Two unequal rooms joined by two doors

The hard box 0 < x < 23, 0 < y < 10 has a thin hard wall at x = 13, open for 0 < y < 2 and 3 < y < 8. Bound the lowest levels of the continuum −∇².

Bounds, including those on the lowest level's shift, are rounded outwards (lower ones down, upper ones up). Gaps, percentages and the shift come from the printed numbers.

Without the wall, the first levels are 629π²/52900 = 0.1174 and 929π²/52900 = 0.1733. With the doors shut, the first is 269π²/16900 = 0.1571. At energy E, the mode sin qy with q = mπ/10 has κ = √(q² − E), and with unit value at the wall and zero at both ends, its slope drops there by D = κ(coth 13κ + coth 10κ).

Weinstein's method lowers the levels by relaxing ψ = 0 on the wall to the single condition ∫gψ dy = 0. Take g = 6 on (2, 2.25), 4 on (2.25, 2.75), 12 on (2.75, 3), 11 on (8, 8.25) and 2 on (8.25, 10), so that G = ∫g sin qy dy = [6 cos(2q) − 2 cos(9q/4) + 8 cos(11q/4) − 12 cos(3q) + 11 cos(8q) − 9 cos(33q/4) − 2 cos(10q)]/q. At E = 0.141:

m | κ | D | G | G²/D ≤
1 | 0.20568i | −0.5158 | 7.162 | −99.44
2 | 0.5038 | 1.008 | 2.087 | 4.33
3 | 0.8644 | 1.729 | 8.993 | 46.78
4 | 1.199 | 2.398 | −5.142 | 11.03
5 | 1.5253 | 3.051 | −1.610 | 0.85
6 | 1.847 | 3.694 | −6.383 | 11.03
7 | 2.167 | 4.334 | −3.365 | 2.62
8 | 2.485 | 4.970 | 2.857 | 1.65
9 | 2.8024 | 5.605 | 2.031 | 0.74
10 | 3.119 | 6.238 | 4.318 | 2.99

The later terms add at most 12.07, for a total of at most −5.35. A negative total means that the constraint removes the one level below E, so λ₁ ≥ 0.141. From above, let ψ solve −∇²ψ = Eψ in each room. Across the doors it is piecewise linear, with 0 at the ends and 1 at 1, 1 at 1.5, 4 at 3.5, 6 at 5.5 and 3 at 7.5. Its transform is F = [sin(q) + 2 sin(3q/2) − 2 sin(2q) − 8 sin(3q) + 7 sin(7q/2) + 5/2 sin(11q/2) + 9/2 sin(15q/2) − 6 sin(8q)]/q². At E = 0.144:

m | κ | D | F | F²D ≤
1 | 0.21285i | −0.6742 | 19.563 | −258.0
2 | 0.5008 | 1.002 | −3.059 | 9.4
3 | 0.8627 | 1.725 | −8.372 | 121.0
4 | 1.198 | 2.396 | 2.988 | 21.4
5 | 1.5243 | 3.049 | 1.642 | 8.3
6 | 1.8464 | 3.693 | 2.409 | 21.5
7 | 2.166 | 4.332 | 1.702 | 12.6
8 | 2.4845 | 4.969 | −0.872 | 3.8
9 | 2.802 | 5.604 | −0.356 | 0.8
10 | 3.1186 | 6.237 | −1.621 | 16.4

The later terms add at most 32.8, for a total of at most −10. This has the sign of ∫|∇ψ|² − Eψ², so λ₁ ≤ 0.144. With several functions of each kind the sums become matrices, whose negative eigenvalues count the levels. The first row below starts afresh, with a constant g on each piece of wall and a single hat function in each door, and later rows subdivide these, most finely near the wall's tips.

functions g, ψ | λ₁ | λ₂ | λ₃ | λ₄ | λ₁'s gap/shift | time
2, 2 | 0.1396 to 0.1472 | 0.1793 to 0.1840 | 0.287 to 0.301 | 0.412 to 0.429 | 51% | 0.2 s
8, 8 | 0.1418 to 0.1431 | 0.1804 to 0.1812 | 0.2906 to 0.2928 | 0.4171 to 0.4196 | 8.8% | 0.2 s
15, 17 | 0.14216 to 0.14245 | 0.1806 to 0.1808 | 0.2911 to 0.2917 | 0.4177 to 0.4183 | 2.0% | 0.4 s
32, 36 | 0.142270 to 0.142301 | 0.1806 to 0.1807 | 0.2913 to 0.2914 | 0.4179 to 0.4181 | 0.21% | 0.7 s

The shift of λ₁ from the shut room is 0.01479 to 0.01483, and the table divides by the first. That is 37% of what removing the wall would give, with 70% of it open.